Extended Bose–Hubbard model on the triangular lattice at filling 1/2

Each site of the infinite triangular lattice holds any number of bosons, n = b†b. A site has 6 neighbours.
H = −Σ_⟨ij⟩ K_ij + 3 Σ_⟨ij⟩ n_i n_j + Σ u_i, with K_ij = b_i†b_j + h.c. and u = 30n(n − 1).
Bound e, the lowest energy per site at mean density ⟨n⟩ = 1/2.

Bounds and percentage ranges are rounded outwards (lower ends down, upper ends up). Gaps and other percentages come from the printed numbers.

Anderson's bound writes H as a sum of overlapping cluster Hamiltonians h, each at least its lowest level. Single bonds need no chemical potential here. Each h conserves N = Σ n, so small N can be diagonalized (levels at or near the minimum are rounded down, to certified floors). For the tail of large N, h is bounded by a sum of one-site floors, since ±K_ij ≤ n_i + n_j, and n_i n_j ≥ 0.
A bond has h = −K₁₂ + 3n₁n₂ + (1/6)(u₁ + u₂). On |1, 1⟩, |2, 0⟩ (symmetrized) it is [3, −2; −2, 10]. For N = 0…2 the lowest levels are 0, −1.0001, 2.469. For whole n the floor is 5n² − 6n ≥ 9n − 10 on each end, so h ≥ 9N − 20, which is at least 7 from N = 3 on. So e ≥ 3 × (−1.0001) ≥ −3.001.

For the star of bonds around a site, let h be 0.32u − 4.13n at the centre, plus the mean of 0.68u − 4.14n − 3K + 9n n_centre over its 6 neighbours. For N = 0…8 the lowest levels are 0, −4.521, −4.396, −4.276, −4.236, −4.32, −4.5274, −0.66, 5.643. For whole n the floor is 9.6n² − 16.73n ≥ 5n − 12.13 on the centre and 3.4n² − 4.59n ≥ 5n − 6.19 on each of 6 tips, so h ≥ 5N − 49.27, which is at least −4.27 from N = 9 on. The stars add up to H with u replaced by u − 8.27n, so e ≥ 4.135 − 4.5274 ≥ −0.393.

Trial states bound e from above. The best Gutzwiller product of one-site states that was found has probabilities P(0), P(1), … ≈ 0.503, 0.495, 0.002, <0.001, … with |⟨b⟩| = 0.55. From its unrounded amplitudes, on-site energy 0.159, neighbours' interaction 2.25 and hopping −1.814 give e ≤ 0.595. Products of clusters of 2 sites, holding 1/6 of the bonds, give 0.523. Those of 3 sites, holding 1/3 of the bonds, give 0.456. Those of 4 sites, holding 5/12 of the bonds, give 0.420.

In the table, a cluster's bonds first have equal weights within a class, each with its share of its ends. Then each u, n, K_ij and n_i n_j gets its own weight. The chemical potential is optimized for every entry. Sectors up to the listed N are certified one by one, on symmetric states, which hold the lowest level by Perron–Frobenius. A double star is a bond and every bond that touches it. A star's rim is the bonds among its tips. Gaps from the reweighted bounds to 0.420 are relative to T = 1.81, the size of the hopping energy in the cluster product.
clusters | sites | N ≤ | states in the largest sector | e ≥ (equal) | e ≥ (reweighted) | gap | seconds
bonds | 2 | 24 | 13 | −3.001 | −3.001 | 189% | 0.05
triangles | 3 | 5 | 5 | −0.707 | −0.707 | 62% | 0.03
two triangles on one bond | 4 | 6 | 30 | −0.819 | −0.692 | 61% | 0.07
stars | 7 | 10 | 125 | −0.393 | −0.390 | 45% | 0.2
stars with their rims | 7 | 10 | 772 | −0.257 | −0.073 | 27% | 0.6
double stars | 10 | 14 | 22913 | −0.139 | −0.040 | 25% | 10

Once averaged over the lattice's symmetries, a state has the same ⟨n⟩, ⟨u⟩ and ⟨K⟩ throughout each class, and reweighting exploits that. The optimum of the equally weighted double stars has these uncertified averages:
part | averages | its best share of the class's u or K
α: 2 sites of degree 6 | ⟨n⟩ = 0.35, ⟨u⟩ = 0.043 | 0.63
β: 6 sites of degree 1 | ⟨n⟩ = 0.68, ⟨u⟩ = 0.085 | 0.26
γ: 2 sites of degree 2 | ⟨n⟩ = 0.67, ⟨u⟩ = 0.074 | 0.11
1 bond α–α | ⟨K⟩ = 0.21 | 0.23
6 bonds α–β | ⟨K⟩ = 0.36 | 0.56
4 bonds α–γ | ⟨K⟩ = 0.36 | 0.21
After reweighting, ⟨u⟩ = 0.159 to 0.160 on sites and ⟨K⟩ = 0.64 on bonds. Leaving the weights of n, of u or of the bonds unoptimized gives −0.071, −0.046 or −0.136. With all weights free, also making equivalent sites agree on every P(n) up to n = 4 adds nothing visible. Thus −0.040 ≤ e ≤ 0.420, and the Gutzwiller bound is too high by 9.6% to 36% of T.

With the hopping scaled by s, using reweighted stars with their rims:
s | e ≥ | Gutzwiller e ≤ | its largest |⟨b⟩|
1/4 | 1.257 | 1.473 | 0.50
1/2 | 0.882 | 1.356 | 0.51
3/4 | 0.426 | 1.039 | 0.54
5/4 | −0.598 | 0.131 | 0.56
3/2 | −1.142 | −0.352 | 0.57
2 | −2.282 | −1.374 | 0.59
As e is concave in s, the true hopping energy at s = 1 is at least (−2.282 − 0.42)/1 = −2.702 and at most (0.42 − 1.257)/0.75 = −1.116.